Density-matrix bounds for HSiAs as the Si–As bond stretches, (8e, 8o)

The model geometry is linear, with these bond lengths in Å: Si–As 2.05; Si–H 1.49. From there Si–As is set to r = 1.7, 2.05, 2.5, 3, 3.5, 4.1 and 5.1 Å, the pieces moving rigidly. At each point H is the Coulomb Hamiltonian of 8 electrons in the 8 natural orbitals of a ¹A₁ CASSCF/cc-pVDZ solution, with 20 inner orbitals (11 a₁, 1 a₂, 4 b₁, 4 b₂) kept full. This finite model is defined by its integrals in double precision, and its lower bounds say nothing about the continuum.

Orbitals at 2.05 Å (C2v labels; main atomic weights):
1 (a₁): σ(Si–H); H 1s 44%, Si 3s 33%
2 (a₁): σ(Si–As); As 4p 51%, Si 3p 20%
3 (b₁), 4 (b₂): π(Si–As); As 4p 57%, Si 3p 42%
5 (b₁), 6 (b₂): π*(Si–As); Si 3p 57%, As 4p 42%
7 (a₁): σ*(Si–As, Si–H); Si 3s 41%, As 4p 29%
8 (a₁): σ*(Si–As, Si–H); Si 3p 45%, H 1s 24%, non-valence 11%

E(r) is H's lowest singlet eigenvalue, in millihartree (mEh) from −2523.614 hartree. The correlation energy will mean its depth below the restricted Hartree–Fock solution of H that is reached from Φ, the closed-shell determinant of these orbitals with most weight in that state. How do the lower bounds hold up along this path, and do MP2 or coupled cluster fall below them?

Energy bounds are rounded outwards (lower ones down, upper ones up), and MP2, CCSD and CCSD(T) energies towards E. The bounds' gaps, and the percentages that follow, come from the printed numbers.

⟨H⟩ is linear in the one- and two-electron density matrices (the moments), so its minimum under conditions that every state obeys is a lower bound, here certified in interval arithmetic. The minimizing moments are called the optimum. With annihilators a, occupations n = a†a and their total N, ⟨B†B⟩ ≥ 0 for any linear combination B of monomials aa (D), a†a† (Q) or a†a (G). For aaa (T1) or a†aa (T2), the three-electron terms cancel in ⟨B†B + BB†⟩ ≥ 0. The moments are spin-invariant, and obey the sum rules ⟨X(N − 8)⟩ = ⟨XS_z⟩ = 0 for X = 1 or a†a.

Full CI gives the trial state Ψ (¹A₁), which is numerically exact, so the gaps below are the lower bounds' own slack.
r | natural occupations | weight of Φ | correlation energy | E ≤
1.7 Å | 1.98 1.97 1.95 1.95 0.05 0.05 0.04 0.01 | 0.93 | 74.4 | 26.119
2.05 Å | 1.97 1.95 1.91 1.91 0.10 0.10 0.06 0.01 | 0.88 | 99.9 | −100.185
2.5 Å | 1.97 1.91 1.78 1.78 0.22 0.22 0.10 0.02 | 0.75 | 137 | −64.80
3 Å | 1.97 1.77 1.52 1.52 0.47 0.47 0.24 0.02 | 0.50 | 160 | −3.98
3.5 Å | 1.97 1.48 1.22 1.22 0.78 0.78 0.53 0.02 | 0.23 | 175 | 26.005
4.1 Å | 1.97 1.21 1.07 1.07 0.93 0.93 0.79 0.02 | 0.11 | 194 | 34.949
5.1 Å | 1.97 1.06 1.01 1.01 0.99 0.99 0.95 0.02 | 0.07 | 214 | 36.953

Lower bounds, with each gap as a share of the correlation energy:
r | DQ | DQG | DQG+T1 | DQG+T1+T2
1.7 Å | −296 (433%) | 16.33 (13%) | 22.63 (4.7%) | 25.690 (0.58%)
2.05 Å | −571 (471%) | −113.54 (13%) | −105.93 (5.8%) | −101.209 (1.0%)
2.5 Å | −773 (517%) | −83.35 (14%) | −74.60 (7.2%) | −67.39 (1.9%)
3 Å | −942 (586%) | −28.3 (15%) | −15.71 (7.3%) | −8.03 (2.5%)
3.5 Å | −1061 (621%) | 5.3 (12%) | 18.73 (4.2%) | 24.062 (1.1%)
4.1 Å | −1162 (617%) | 23.68 (5.8%) | 32.74 (1.1%) | 34.558 (0.20%)
5.1 Å | −1288 (619%) | 30.50 (3.0%) | 36.189 (0.36%) | 36.876 (0.036%)
mean seconds | 0.09 | 0.2 | 0.3 | 2.2

Next is the DQG optimum, uncertified. An eigenvalue is the least value of a condition's mean square over B with coefficients of norm 1 (– if above −10⁻⁵).
r | DQG gap | largest difference from Ψ's occupations | T1 eigenvalue | T2 eigenvalue | gap closed by T1
1.7 Å | 9.789 | 0.010 | −0.010 | −0.013 | 64%
2.05 Å | 13.355 | 0.016 | −0.014 | −0.018 | 57%
2.5 Å | 18.55 | 0.025 | −0.023 | −0.027 | 47%
3 Å | 24.32 | 0.026 | −0.047 | −0.064 | 52%
3.5 Å | 20.705 | 0.14 | −0.096 | −0.12 | 65%
4.1 Å | 11.269 | 0.16 | −0.10 | −0.17 | 80%
5.1 Å | 6.453 | 0.071 | −0.093 | −0.17 | 88%

At 2.05 Å, Ψ has the leading weights |22220000⟩ 0.875, |22022000⟩ 0.023, |22200200⟩ 0.023 (digits are occupations of that point's natural orbitals, in order). The DQG optimum violates T1, for example on orbitals 1 [σ(Si–H)], 2 [σ(Si–As)] and 7, 8 [σ*(Si–As, Si–H)]. Take B₁ = a₈↑a₇↑a₁↑ and B₂ = a₈↑a₇↑a₂↑ (braces are anticommutators).
rounded mean of | Ψ | DQG
{B₁†, B₁} = n₁↑n₇↑n₈↑ + (1−n₁↑)(1−n₇↑)(1−n₈↑) = 1 − n₁↑ − n₇↑ − n₈↑ + n₁↑n₇↑ + n₁↑n₈↑ + n₇↑n₈↑ | 0.0027 | 0.0018
{B₂†, B₂} = n₂↑n₇↑n₈↑ + (1−n₂↑)(1−n₇↑)(1−n₈↑) | 0.0043 | 0.0002
{B₁†, B₂} = [n₇↑n₈↑ − (1−n₇↑)(1−n₈↑)]a†₁↑a₂↑ = −(1 − n₇↑ − n₈↑)a†₁↑a₂↑ | 0.0031 | 0.0047
In the last column the cross term's size exceeds the Cauchy–Schwarz limit √(0.0018×0.0002) = 0.0006. For B = B₁ − B₂, ⟨B†B + BB†⟩ = 0.0018 + 0.0002 − 2×0.0047 = −0.0074, against 0.0008 in Ψ. Alone, this 2×2 block gives E ≥ −112.71, closing 6.2% of the gap.

That optimum also violates T2, for example on orbitals 2 [σ(Si–As)], 3, 4 [π(Si–As)], 5, 6 [π*(Si–As)] and 7 [σ*(Si–As, Si–H)]. Take B₁ = a†₃↓a₄↓a₄↑, B₂ = a†₅↓a₇↑a₂↓ and B₃ = a†₅↓a₆↑a₄↓, with {B₁†, B₂} = 0.
rounded mean of | Ψ | DQG
{B₁†, B₁} = (1−n₃↓)n₄↑n₄↓ + n₃↓(1−n₄↑)(1−n₄↓) = n₃↓ − n₃↓n₄↑ − n₃↓n₄↓ + n₄↑n₄↓ | 0.0570 | 0.0644
{B₂†, B₂} = n₂↓(1−n₅↓)n₇↑ + (1−n₂↓)n₅↓(1−n₇↑) | 0.0171 | 0.0150
{B₃†, B₃} = n₄↓(1−n₅↓)n₆↑ + (1−n₄↓)n₅↓(1−n₆↑) | 0.0112 | 0.0040
{B₁†, B₃} = −[n₄↓ + (1−n₄↓)]a†₄↑a†₅↓a₆↑a₃↓ = −a†₄↑a†₅↓a₆↑a₃↓ | 0.0157 | 0.0182
{B₂†, B₃} = [(1−n₅↓) + n₅↓]a†₂↓a†₇↑a₆↑a₄↓ = a†₂↓a†₇↑a₆↑a₄↓ | 0.0039 | 0.0077
For B = B₁ + B₂ − 3B₃, the last column gives ⟨B†B + BB†⟩ = 0.0644 + 0.0150 + 9×0.0040 − 6×0.0182 − 6×0.0077 = −0.0400, against 0.0573 in Ψ. Alone, this 3×3 block gives E ≥ −113.50, closing 0.3% of the gap.

At 3 Å, where the DQG gap is largest in mEh, Ψ has the leading weights |22220000⟩ 0.503, |22111100⟩ 0.093, |22022000⟩ 0.092. The DQG optimum violates T1, for example on orbitals 3 [π(Si–As)], 5 [π*(Si–As)] and 7 [σ*(Si–As)]. Take B₁ = a₇↓a₇↑a₅↑ and B₂ = a₅↑a₃↓a₃↑.
rounded mean of | Ψ | DQG
{B₁†, B₁} = n₅↑n₇↑n₇↓ + (1−n₅↑)(1−n₇↑)(1−n₇↓) = 1 − n₅↑ − n₇↑ − n₇↓ + n₅↑n₇↑ + n₅↑n₇↓ + n₇↑n₇↓ | 0.668 | 0.688
{B₂†, B₂} = n₃↑n₃↓n₅↑ + (1−n₃↑)(1−n₃↓)(1−n₅↑) | 0.005 | 0.000
{B₁†, B₂} = [n₅↑ + (1−n₅↑)]a†₇↑a†₇↓a₃↓a₃↑ = a†₇↑a†₇↓a₃↓a₃↑ | −0.046 | −0.103
In the last column B₂ has a mean square of about zero, which by Cauchy–Schwarz leaves no room for such a cross term. For B = B₁ + 5B₂, ⟨B†B + BB†⟩ = 0.688 + 25×0.000 − 10×0.103 = −0.342, against 0.333 in Ψ. Alone, this 2×2 block gains next to nothing.

That optimum also violates T2, for example on orbitals 2 [σ(Si–As)], 3, 4 [π(Si–As)], 5, 6 [π*(Si–As)] and 7 [σ*(Si–As)]. Take B₁ = a†₃↓a₇↑a₄↑, B₂ = a†₅↓a₇↑a₆↑ and B₃ = a†₃↓a₆↑a₂↑.
rounded mean of | Ψ | DQG
{B₁†, B₁} = (1−n₃↓)n₄↑n₇↑ + n₃↓(1−n₄↑)(1−n₇↑) = n₃↓ − n₃↓n₄↑ − n₃↓n₇↑ + n₄↑n₇↑ | 0.140 | 0.171
{B₂†, B₂} = (1−n₅↓)n₆↑n₇↑ + n₅↓(1−n₆↑)(1−n₇↑) | 0.109 | 0.113
{B₃†, B₃} = n₂↑(1−n₃↓)n₆↑ + (1−n₂↑)n₃↓(1−n₆↑) | 0.072 | 0.037
{B₁†, B₂} = [n₇↑ + (1−n₇↑)]a†₄↑a†₅↓a₆↑a₃↓ = a†₄↑a†₅↓a₆↑a₃↓ | 0.034 | 0.055
{B₁†, B₃} = [(1−n₃↓) + n₃↓]a†₄↑a†₇↑a₆↑a₂↑ = a†₄↑a†₇↑a₆↑a₂↑ | 0.071 | 0.086
{B₂†, B₃} = −[n₆↑ + (1−n₆↑)]a†₃↓a†₇↑a₅↓a₂↑ = −a†₃↓a†₇↑a₅↓a₂↑ | 0.008 | −0.019
For B = B₁ − B₂ − 2B₃, the last column gives ⟨B†B + BB†⟩ = 0.171 + 0.113 + 4×0.037 − 2×0.055 − 4×0.086 − 4×0.019 = −0.098, against 0.217 in Ψ. Alone, this 3×3 block gains next to nothing.

At 5.1 Å, Ψ has the leading weights |22111100⟩ 0.089, |21121010⟩ 0.083, |21210110⟩ 0.083. The DQG optimum violates T1, for example on orbitals 2 [σ(Si–As)], 3, 4 [π(Si–As)] and 5, 6 [π*(Si–As)]. Take B₁ = a₆↑a₅↑a₂↑ and B₂ = a₄↑a₃↑a₂↑.
rounded mean of | Ψ | DQG
{B₁†, B₁} = n₂↑n₅↑n₆↑ + (1−n₂↑)(1−n₅↑)(1−n₆↑) = 1 − n₂↑ − n₅↑ − n₆↑ + n₂↑n₅↑ + n₂↑n₆↑ + n₅↑n₆↑ | 0.166 | 0.275
{B₂†, B₂} = n₂↑n₃↑n₄↑ + (1−n₂↑)(1−n₃↑)(1−n₄↑) | 0.168 | 0.041
{B₁†, B₂} = [n₂↑ + (1−n₂↑)]a†₅↑a†₆↑a₄↑a₃↑ = a†₅↑a†₆↑a₄↑a₃↑ | 0.111 | 0.180
In the last column the cross term's size exceeds the Cauchy–Schwarz limit √(0.275×0.041) = 0.106. For B = B₁ − 2B₂, ⟨B†B + BB†⟩ = 0.275 + 4×0.041 − 4×0.180 = −0.281, against 0.394 in Ψ. Alone, this 2×2 block gains next to nothing.

MP2, CCSD (iterated from the CISD amplitudes) and CCSD(T) are floating-point values for the same H, on the restricted Hartree–Fock solution that Φ relaxes to. A ? means that the printed bounds do not decide. Unmarked values lie above E.
r | HOMO–LUMO gap (hartree) | MP2 | CCSD | CCSD(T)
1.7 Å | 0.52 | 41.9 | 27.10 | 26.65
2.05 Å | 0.40 | −83.7 | −98.0 | −98.75
2.5 Å | 0.29 | −42.5 | −58.5 | −62.5
3 Å | 0.22 | 75.9 | 15.5 | −7.3 ?
3.5 Å | 0.17 | 129.6 | 61.0 | 56.3
4.1 Å | 0.14 | 149.1 | 70.6 | 69.6
5.1 Å | 0.10 | 143.0 | 69.9 | 69.7
None of the values shown falls below a lower bound.

One point's lower bound and another's upper bound enclose E(5.1 Å) − E(2.05 Å), which the trial energies put at 137.138.
conditions | at least | at most | width over that
DQG | 30.50 − (−100.185) = 130.685 | 36.953 − (−113.54) = 150.493 | 14%
DQG+T1 | 36.189 − (−100.185) = 136.374 | 36.953 − (−105.93) = 142.883 | 4.7%
DQG+T1+T2 | 36.876 − (−100.185) = 137.061 | 36.953 − (−101.209) = 138.162 | 0.80%
DQG proves that 2.05 Å is the lowest of these points in this orbital space, whereas DQ cannot rule out 1.7 Å, 2.5 Å, 3 Å, 3.5 Å, 4.1 Å or 5.1 Å.